Bazley against Temple for masses 1.2, 1 and 10 and charges −1, −1 and 10

In the 3D continuum (ħ = 1), three particles with masses 1.2, 1 and 10 and charges −1, −1 and 10 have
H = 5p₁²/12 + p₂²/2 + p₃²/20 + 1/r₁₂ − 10/r₁₃ − 10/r₂₃.
E is the bottom of the spectrum at zero total momentum.

Final and intermediate bounds are rounded outwards (lower ones down, upper ones up), with the masses around a fixed centre rounded up. Gaps come from the printed bounds.

1. Bazley's projection. Since p₃² = (p₁ + p₂)² = p₁²/10 − p₂²/9 + (10/9)(0.9p₁ + p₂)², the kinetic energy is at least that of masses 1.19 and 1.02 around a fixed centre. Without 1/r₁₂ the ground state is exp(−11.9r₁₃ − 10.2r₂₃), at −119/2 − 51 = −221/2, and the next level is 153/4 higher. That alone gives E ≥ −110.5. The bare ground state has ⟨r₁₂⟩ = 3/23.8 + 3/20.4 − (3·11.9² + 7·11.9·10.2 + 3·10.2²)/(2·22.1³) ≤ 0.1997, so by Cauchy–Schwarz 1/r₁₂ is at least 1/0.1997 times its projector. That lifts this one state and leaves the next level where it is.
E ≥ −221/2 + min(1/0.1997, 153/4) ≥ −105.493. It also shows that H's second level is at least −72.25.

2. Unscreened exponents. For ψ = exp(−10.7r₁₃ − 9.09r₂₃),
Hψ/ψ = −59324473/600000 − 1/(75r₁₃) − 0.001/r₂₃ + 1/r₁₂ − 9.7263·cos θ, with θ the angle at 3.
1/r₁₃ has mean and standard deviation 10.7, and 1/r₂₃ has 9.09; cos θ has mean 0 and variance 1/3. These are independent. Particle 2's cloud has the potential 1/r − (9.09 + 1/r)e^(−18.18r), and ⟨1/r₁₂²⟩ = ∫k dk/((1 + k²/457.96)(1 + k²/330.5124))².
⟨1/r₁₂⟩ = 10.7·9.09·(10.7² + 3·10.7·9.09 + 9.09²)/19.79³ ≈ 6.13531
⟨1/r₁₂²⟩ = 2·97.263²·197.1181/31.8619² − 8·97.263⁴·ln(10.7/9.09)/31.8619³ ≈ 64.3275, so Var(1/r₁₂) ≈ 26.685
⟨1/(r₁₂r₁₃)⟩ = 10.7²·9.09·28.88/19.79² ≈ 76.7427, so their covariance is about 11.095
⟨1/(r₁₂r₂₃)⟩ = 9.09²·10.7·30.49/19.79² ≈ 68.8299, so their covariance is about 13.060
⟨cos θ/r₁₂⟩ = 97.263²/19.79³ ≈ 1.2206
H's mean is −59324473/600000 − (1/75)·10.7 − 0.001·9.09 + 6.13531, between −92.891 and −92.890, so E ≤ −92.890. Its variance, about ((1/75)·10.7)² + (0.001·9.09)² + 9.7263²/3 + 26.685 − (2/75)·11.095 − 0.002·13.060 − 19.4526·1.2206, is at most 34.18.
Temple's inequality, mean − variance/(second level − mean), gives E ≥ −92.891 − 34.18/(92.890 − 72.25) ≥ −94.548.

3. Screened exponents. For ψ = exp(−10.4r₁₃ − 8.7r₂₃),
Hψ/ψ = −4421/48 − 22/(75r₁₃) − 0.43/r₂₃ + 1/r₁₂ − 9.048·cos θ.
1/r₁₃ has mean and standard deviation 10.4, and 1/r₂₃ has 8.7.
⟨1/r₁₂⟩ = 10.4·8.7·(10.4² + 3·10.4·8.7 + 8.7²)/19.1³ ≈ 5.912084
⟨1/r₁₂²⟩ = 2·90.48²·183.85/32.47² − 8·90.48⁴·ln(10.4/8.7)/32.47³ ≈ 59.74723, so Var(1/r₁₂) ≈ 24.794
⟨1/(r₁₂r₁₃)⟩ = 10.4²·8.7·27.8/19.1² ≈ 71.70740, so their covariance is about 10.222
⟨1/(r₁₂r₂₃)⟩ = 8.7²·10.4·29.5/19.1² ≈ 63.65421, so their covariance is about 12.219
⟨cos θ/r₁₂⟩ = 90.48²/19.1³ ≈ 1.1749
H's mean is −4421/48 − (22/75)·10.4 − 0.43·8.7 + 5.912084, between −92.984 and −92.983, so E ≤ −92.983. Its variance, about ((22/75)·10.4)² + (0.43·8.7)² + 9.048²/3 + 24.794 − (44/75)·10.222 − 0.86·12.219 − 18.096·1.1749, is at most 37.62.
Temple's inequality gives E ≥ −92.984 − 37.62/(92.983 − 72.25) ≥ −94.799.

4. Retuned exponents, aimed at Temple's bound. For ψ = exp(−10.6r₁₃ − 8.9r₂₃),
Hψ/ψ = −576001/6000 − 8/(75r₁₃) − 0.21/r₂₃ + 1/r₁₂ − 9.434·cos θ.
1/r₁₃ has mean and standard deviation 10.6, and 1/r₂₃ has 8.9.
⟨1/r₁₂⟩ = 10.6·8.9·(10.6² + 3·10.6·8.9 + 8.9²)/19.5³ ≈ 6.03824
⟨1/r₁₂²⟩ = 2·94.34²·191.57/33.15² − 8·94.34⁴·ln(10.6/8.9)/33.15³ ≈ 62.3203, so Var(1/r₁₂) ≈ 25.860
⟨1/(r₁₂r₁₃)⟩ = 10.6²·8.9·28.4/19.5² ≈ 74.6880, so their covariance is about 10.683
⟨1/(r₁₂r₂₃)⟩ = 8.9²·10.6·30.1/19.5² ≈ 66.4635, so their covariance is about 12.723
⟨cos θ/r₁₂⟩ = 94.34²/19.5³ ≈ 1.2003
H's mean is −576001/6000 − (8/75)·10.6 − 0.21·8.9 + 6.03824, between −92.962 and −92.961, so E ≤ −92.961. Its variance, about ((8/75)·10.6)² + (0.21·8.9)² + 9.434²/3 + 25.860 − (16/75)·10.683 − 0.42·12.723 − 18.868·1.2003, is at most 30.03.
Temple's inequality gives E ≥ −92.962 − 30.03/(92.961 − 72.25) ≥ −94.412.

Result: −94.412 ≤ E ≤ −92.983. Relative to the trial state's total binding, 92.983, the gaps are 18.8% (no repulsion), 13.5% (Bazley), 1.7% (Temple, unscreened exponents), 2.0% (Temple, screened exponents) and 1.5% (Temple, retuned exponents). A large basis gives −93.102 (uncertified), 1.31 above the lower bound and 0.119 below the upper. By Eckart's inequality, the ground state's weight in exp(−10.4r₁₃ − 8.7r₂₃) is at least (92.983 − 72.25)/(94.412 − 72.25) ≥ 0.935.

Second case. Three particles with masses 1.2, 1 and 10 and charges −3/4, −1 and 10 have
H = 5p₁²/12 + p₂²/2 + p₃²/20 + 3/(4r₁₂) − 15/(2r₁₃) − 10/r₂₃.

1. Bazley's projection. Since p₃² = (p₁ + p₂)² = −p₁²/6 + p₂²/7 + (6/7)((7/6)p₁ + p₂)², the kinetic energy is at least that of masses 1.23 and 0.986 around a fixed centre. Without 3/(4r₁₂) the ground state is exp(−9.225r₁₃ − 9.86r₂₃), at −1107/32 − 49.3 = −83.89375, and the next level is 3321/128 higher. That alone gives E ≥ −83.894. The bare ground state has ⟨r₁₂⟩ = 3/18.45 + 3/19.72 − (3·9.225² + 7·9.225·9.86 + 3·9.86²)/(2·19.085³) ≤ 0.2296, so by Cauchy–Schwarz 3/(4r₁₂) is at least (3/4)/0.2296 times its projector.
E ≥ −83.89375 + min((3/4)/0.2296, 3321/128) ≥ −80.628. It also shows that H's second level is at least −57.949.

2. Unscreened exponents. For ψ = exp(−8.04r₁₃ − 9.09r₂₃),
Hψ/ψ = −75.611535 + 0.004/r₁₃ − 0.001/r₂₃ + 3/(4r₁₂) − 7.30836·cos θ, with θ the angle at 3.
1/r₁₃ has mean and standard deviation 8.04, and 1/r₂₃ has 9.09; cos θ has mean 0 and variance 1/3. These are independent. Particle 2's cloud has the potential 1/r − (9.09 + 1/r)e^(−18.18r), and ⟨1/r₁₂²⟩ = ∫k dk/((1 + k²/258.5664)(1 + k²/330.5124))².
⟨1/r₁₂⟩ = 8.04·9.09·(8.04² + 3·8.04·9.09 + 9.09²)/17.13³ ≈ 5.32900
⟨1/r₁₂²⟩ = 2·73.0836²·147.2697/17.9865² − 8·73.0836⁴·ln(9.09/8.04)/17.9865³ ≈ 48.5028, so Var(1/r₁₂) ≈ 20.105
⟨1/(r₁₂r₁₃)⟩ = 8.04²·9.09·26.22/17.13² ≈ 52.5042, so their covariance is about 9.6590
⟨1/(r₁₂r₂₃)⟩ = 9.09²·8.04·25.17/17.13² ≈ 56.9839, so their covariance is about 8.5433
⟨cos θ/r₁₂⟩ = 73.0836²/17.13³ ≈ 1.0626
H's mean is −75.611535 + 0.004·8.04 − 0.001·9.09 + (3/4)·5.32900, between −71.592 and −71.591, so E ≤ −71.591. Its variance, about (0.004·8.04)² + (0.001·9.09)² + 7.30836²/3 + (9/16)·20.105 + 0.006·9.6590 − 0.0015·8.5433 − 10.96254·1.0626, is at most 17.52.
Temple's inequality, mean − variance/(second level − mean), gives E ≥ −71.592 − 17.52/(71.591 − 57.949) ≥ −72.877.

3. Screened exponents. For ψ = exp(−7.7r₁₃ − 9r₂₃),
Hψ/ψ = −27082/375 − 47/(150r₁₃) − 0.1/r₂₃ + 3/(4r₁₂) − 6.93·cos θ.
1/r₁₃ has mean and standard deviation 7.7, and 1/r₂₃ has 9.
⟨1/r₁₂⟩ = 7.7·9·(7.7² + 3·7.7·9 + 9²)/16.7³ ≈ 5.180839
⟨1/r₁₂²⟩ = 2·69.3²·140.29/21.71² − 8·69.3⁴·ln(9/7.7)/21.71³ ≈ 45.86434, so Var(1/r₁₂) ≈ 19.023
⟨1/(r₁₂r₁₃)⟩ = 7.7²·9·25.7/16.7² ≈ 49.17271, so their covariance is about 9.2802
⟨1/(r₁₂r₂₃)⟩ = 9²·7.7·24.4/16.7² ≈ 54.56732, so their covariance is about 7.9398
⟨cos θ/r₁₂⟩ = 69.3²/16.7³ ≈ 1.0311
H's mean is −27082/375 − (47/150)·7.7 − 0.1·9 + (3/4)·5.180839, between −71.646 and −71.645, so E ≤ −71.645. Its variance, about ((47/150)·7.7)² + (0.1·9)² + 6.93²/3 + (9/16)·19.023 − 0.47·9.2802 − 0.15·7.9398 − 10.395·1.0311, is at most 17.07.
Temple's inequality gives E ≥ −71.646 − 17.07/(71.645 − 57.949) ≥ −72.893.

4. Retuned exponents, aimed at Temple's bound. For ψ = exp(−7.9r₁₃ − 9r₂₃),
Hψ/ψ = −27628/375 − 19/(150r₁₃) − 0.1/r₂₃ + 3/(4r₁₂) − 7.11·cos θ.
1/r₁₃ has mean and standard deviation 7.9, and 1/r₂₃ has 9.
⟨1/r₁₂⟩ = 7.9·9·(7.9² + 3·7.9·9 + 9²)/16.9³ ≈ 5.25442
⟨1/r₁₂²⟩ = 2·71.1²·143.41/18.59² − 8·71.1⁴·ln(9/7.9)/18.59³ ≈ 47.1592, so Var(1/r₁₂) ≈ 19.550
⟨1/(r₁₂r₁₃)⟩ = 7.9²·9·25.9/16.9² ≈ 50.9358, so their covariance is about 9.4259
⟨1/(r₁₂r₂₃)⟩ = 9²·7.9·24.8/16.9² ≈ 55.5636, so their covariance is about 8.2738
⟨cos θ/r₁₂⟩ = 71.1²/16.9³ ≈ 1.0473
H's mean is −27628/375 − (19/150)·7.9 − 0.1·9 + (3/4)·5.25442, between −71.635 and −71.634, so E ≤ −71.634. Its variance, about ((19/150)·7.9)² + (0.1·9)² + 7.11²/3 + (9/16)·19.550 − 0.19·9.4259 − 0.15·8.2738 − 10.665·1.0473, is at most 15.46.
Temple's inequality gives E ≥ −71.635 − 15.46/(71.634 − 57.949) ≥ −72.765.

Result: −72.765 ≤ E ≤ −71.645. Relative to the trial state's total binding, 71.645, the gaps are 17.1% (no repulsion), 12.5% (Bazley), 1.7% (Temple, unscreened exponents), 1.7% (Temple, screened exponents) and 1.6% (Temple, retuned exponents). A large basis gives −71.738 (uncertified). By Eckart's inequality, the ground state's weight in exp(−7.7r₁₃ − 9r₂₃) is at least (71.645 − 57.949)/(72.765 − 57.949) ≥ 0.924.